Coupled CH₃ and CD₃ tops in isobutyric acid

In isobutyric acid (SMILES CC(C)C(=O)O), with the dihedrals O(terminal)–C–C–H near 125° and O–C–O–H near 0°, top 1 is a CH₃ on C and top 2 a CD₃ on C. Let φᵢ be top i's angle from the potential's minimum, right-handed about the bond that points out to it. With pᵢ = −i∂/∂φᵢ, yᵢ = 1 − cos 3φᵢ and sᵢ = sin 3φᵢ, the model on the torus is, in cm⁻¹,

H = 5.39p₁² + 2.74p₂² − 0.06p₁p₂ + 539y₁ + 597y₂ + 63y₁y₂ − 77s₁s₂.

The potential was fitted to MP2/def2-TZVP energies of relaxed structures (rms error 10 cm⁻¹), and the kinetic terms come from the moments of inertia; the rounded numbers define H. Each pᵢ is conserved modulo 3. Let E(σ₁,σ₂) be the lowest level with pᵢ ≡ σᵢ, and bound E(0,0), E(1,0), E(0,1), E(1,1) and E(1,−1) well enough to order them. All claims are about this model, not about experiment.

Bounds, including derived ones and the separated tops' levels, are rounded outwards (lower ones down, upper ones up), unless marked ≈. The percentage comes from the printed numbers.

First separate the tops, using −0.06p₁p₂ ≥ −0.03(p₁² + p₂²), 63y₁y₂ ≥ 0 and −77s₁s₂ ≥ −38.5(s₁² + s₂²). Then H ≥ h₁ + h₂, with h₁ = 5.36p₁² + 539y₁ − 38.5s₁² and h₂ = 2.71p₂² + 597y₂ − 38.5s₂². Plane waves with a bounded tail give their two lowest levels from below: h₁ has 103.837 and 307.534 for σ = 0, and 103.837 and 307.533 for σ = ±1; h₂ has 78.717 and 234.158 for σ = 0, and 78.717 and 234.158 for σ = ±1. The sum of the two tops' lowest levels bounds a sector's lowest level. The smaller sum with one top excited, β, bounds its next level.

In every sector the separable bound is 182.554, and β = 337.995.

Against the upper bound E(0,0) ≤ 195.613681 found below, this is 13.1 too low (6.7% of E(0,0), in 400 ms), whereas the product state closest to the last Ritz vector below gives E(0,0) ≤ 195.93, 0.32 higher. Switching on one coupling at a time (uncertified), −0.06p₁p₂ moves the level by −0.0014 and leaves a slack of 0.75; 63y₁y₂ moves the level by 0.48 and leaves a slack of 0.48; −77s₁s₂ moves the level by −0.36 and leaves a slack of 12.

In waves with pᵢ = σᵢ + 3kᵢ, the diagonal is the kinetic energy plus 1199, and the elements for a step in (p₁, p₂) are −301 for ±(3, 0), −330 for ±(0, 3), 35 for ±(3, 3) and −3.5 for ±(3, −3). Keep |kᵢ| ≤ M. The Ritz vector's mean and variance, evaluated exactly, go into Temple's inequality with β. In the table it first beats the separable bound at M = 4, where it is 196.073 − 459.76/(337.995 − 196.073) ≈ 192.83 for E(0,0). Differences between sectors are taken before the levels' bounds are rounded.

M | E(0,0) | E(1,0) − E(0,0) | E(0,1) − E(0,0) | E(1,1) − E(1,−1) | time
1 | no bound | no bound | no bound | no bound | 10 ms
2 | [53, 229] | [−183, 178] | [−179, 177] | [−190, 190] | 20 ms
3 | [174, 201] | [−28, 27] | [−28, 27] | [−31, 31] | 30 ms
4 | [192.8, 196.1] | [−3.5, 3.3] | [−3.8, 3.4] | [−4.1, 4.1] | 50 ms
5 | [195.38, 195.65] | [−0.27, 0.27] | [−0.35, 0.28] | [−0.37, 0.37] | 80 ms
6 | [195.601, 195.615] | [−0.014, 0.014] | [−0.020, 0.014] | [−0.021, 0.021] | 200 ms
7 | [195.61328, 195.61372] | [−0.00042, 0.00045] | [−0.0008, 0.0005] | [−0.0008, 0.0008] | 100 ms
8 | [195.613672, 195.613682] | [0.4×10⁻⁵, 2.4×10⁻⁵] | [−1.8×10⁻⁵, 1.0×10⁻⁵] | [−1.9×10⁻⁵, 1.9×10⁻⁵] | 200 ms
9 | [195.613680, 195.613681] | [1.372×10⁻⁵, 1.401×10⁻⁵] | [−3.0×10⁻⁷, 1.5×10⁻⁷] | [−3.1×10⁻⁷, 3.1×10⁻⁷] | 300 ms
10 | [195.613680, 195.613681] | [1.3865×10⁻⁵, 1.3869×10⁻⁵] | [−2.0×10⁻⁹, 3.1×10⁻⁹] | [−3.6×10⁻⁹, 3.6×10⁻⁹] | 400 ms
11 | [195.613680, 195.613681] | [1.3866×10⁻⁵, 1.3867×10⁻⁵] | [1.516×10⁻⁹, 1.557×10⁻⁹] | [−3.0×10⁻¹¹, 3.0×10⁻¹¹] | 500 ms
12 | [195.613680, 195.613681] | [1.3866×10⁻⁵, 1.3867×10⁻⁵] | [1.5445×10⁻⁹, 1.5448×10⁻⁹] | [−1.8×10⁻¹³, 1.8×10⁻¹³] | 500 ms
13 | [195.613680, 195.613681] | [1.3866×10⁻⁵, 1.3867×10⁻⁵] | [1.5447×10⁻⁹, 1.5448×10⁻⁹] | [−10×10⁻¹⁶, 7×10⁻¹⁶] | 800 ms

The sign of E(1,0) − E(0,0) is fixed at M = 8, the sign of E(0,1) − E(0,0) is fixed at M = 11 and the sign of E(1,1) − E(1,−1) stays open. The splitting E(1,0) − E(0,0) is 415.69 to 415.73 kHz. For independent tops the splittings would add; here the mean of E(1,±1) departs from that by an amount in [−0.8×10⁻¹⁵, 1.4×10⁻¹⁵].

Gaps and ratios use the printed bounds unless stated. Intermediate decimals and uncertified values are each rounded from full precision. The conclusions use the row M = 13.